Completing the square for H₈⁷⁺ as a hexagonal bipyramid

Nuclei 1–6 (charge 1) are at height z = 0, 0.5 from the z axis, at azimuths 0°, 60°, …, 300°; nucleus 7 (charge 1) is at (0,0,0.5); nucleus 8 (charge 1) is at (0,0,−0.5). They are held fixed. An electron in ℝ³, at distances r₁, …, r₈ from them, has H = −½Δ − 1/r₁ − … − 1/r₈ in atomic units. We bound its ground energy E from below by an inequality that holds point by point.

Bounds are rounded outwards (lower ones down, upper ones up). Gaps, and the percentages of them closed, come from the printed numbers.

For any real vector field F, ‖∇ψ + Fψ‖² ≥ 0 shows that E is at least the infimum of W = V + ½div F − ½|F|², V being H's potential. With unit vectors uᵢ pointing away from the nuclei, div uᵢ = 2/rᵢ. So F = u₁ + u₂ + u₃ + u₄ + u₅ + u₆ + u₇ + u₈ cancels V exactly, but reaches |F| = 8 far away and proves only E ≥ −32.

The point group D₆h makes the sites within {1–6} and {7,8} equivalent. The distances are
site | to 1 | to 2 | to 3 | to 4 | to 5 | to 6 | to 7 | to 8
1 | 0 | 0.5 | 0.866 | 1 | 0.866 | 0.5 | 0.707 | 0.707
7 | 0.707 | 0.707 | 0.707 | 0.707 | 0.707 | 0.707 | 0 | 1

Keep those cusps but let F = Σ fᵢuᵢ weaken with tᵢ = rᵢ/(rᵢ + 0.6). Then V + ½div F = Σ [(fᵢ − Zᵢ)/rᵢ + ½uᵢ·∇fᵢ], Zᵢ being the charges. Tuning the coefficients, and then searching among round ones nearby, gives
f₁ = 1 − 1.7t₁ − 2.8t₁² + 0.8t₁(t₂+t₆) + 0.9t₁(t₃+t₅) − 0.8t₁t₄ + 0.7t₁(t₇+t₈),
f₇ = 1 − 0.8t₇ − 2.1t₇² + 0.6t₇(t₁+t₂+t₃+t₄+t₅+t₆) − 0.9t₇t₈,
and the others by symmetry. Far away every t is 1, so Σ fᵢ = 6×0.5 + 2×0.8 = 4.6 and W = −10.58. At some nearer points, in floating point, with W from the two rounded columns before it:
point | all tᵢ | all fᵢ | V + ½div F | ½F² | W
centroid | 0.45 0.45 0.45 0.45 0.45 0.45 0.45 0.45 | 0.48 0.48 0.48 0.48 0.48 0.48 0.76 0.76 | −10.926 | 0.000 | −10.926
midway 1–2 | 0.29 0.29 0.52 0.60 0.60 0.52 0.52 0.52 | 0.82 0.82 0.30 0.25 0.25 0.30 0.65 0.65 | −8.842 | 1.492 | −10.334
midway 1–7 | 0.37 0.45 0.54 0.57 0.54 0.45 0.37 0.57 | 0.69 0.50 0.31 0.29 0.31 0.50 0.88 0.68 | −9.254 | 1.427 | −10.681
midway 1–3 | 0.42 0.29 0.42 0.52 0.56 0.52 0.48 0.48 | 0.54 0.80 0.54 0.31 0.32 0.31 0.71 0.71 | −10.409 | 0.196 | −10.605
0.6 beyond 1, seen from the centroid | 0.50 0.61 0.70 0.73 0.70 0.61 0.67 0.67 | 0.75 0.46 0.25 0.29 0.25 0.46 0.67 0.67 | −3.781 | 6.370 | −10.151
At a nucleus W stays finite, but can depend on the direction of approach: −9.25 ± 0.76 at 1 and −9.22 ± 1.12 at 7. The lowest value that a search finds is −10.926, at the distances 0.50, 0.50, 0.50, 0.50, 0.50, 0.50, 0.50, 0.50 from the nuclei. Points prove nothing between them, so interval arithmetic covers space, up to symmetry, with about 20000 boxes, and proves W ≥ −10.93 in all of them and beyond. Hence E ≥ −10.93.

W is concave in the coefficients, so tuning them is a convex problem. The proved floors below come from unrounded coefficients, tuned with a penalty on their size and a margin far away to spare boxes; the last column is the optimum without those, on sample points and uncertified. If ten million boxes give no proof, the penalty is raised, and the table counts only the last try. Gaps are measured from the top of −10.58645 ≤ E ≤ −10.58570, which 20 Sturmian shells give in 2.4 s.
terms in fᵢ | coefficients | E ≥ | gap/(−E) | boxes | time | optimum
tᵢ | 2 | −14.5 | 37% | 1000 | 0.3 s | −14.4
up to tᵢ² | 4 | −13.3 | 26% | 2000 | 0.2 s | −13.2
up to tᵢ⁴ | 8 | −11.7 | 11% | 20000 | 0.5 s | −11.5
up to tᵢ², tᵢtⱼ | 10 | −10.86 | 2.6% | 300000 | 3.2 s | −10.81
up to tᵢ³, tᵢtⱼ | 12 | −10.648 | 0.59% | 2000000 | 16 s | −10.646
up to tᵢ⁴, tᵢtⱼ, tᵢ²tⱼ, tᵢtⱼ² | 26 | −10.598 | 0.12% | 7000000 | 49 s | −10.593

From the optimum −13.2, two more powers of tᵢ close 65% of the gap, and the products tᵢtⱼ instead close 91%. Leaving out one product and its symmetric partners lowers the optimum −10.81 to −10.86 for t₁t₃ (0.866 apart), but widens the fourth row's optimal gap by under a fifth for t₁t₂ (0.5 apart), t₁t₄ (1 apart), t₁t₇ (0.707 apart) or t₇t₈ (1 apart).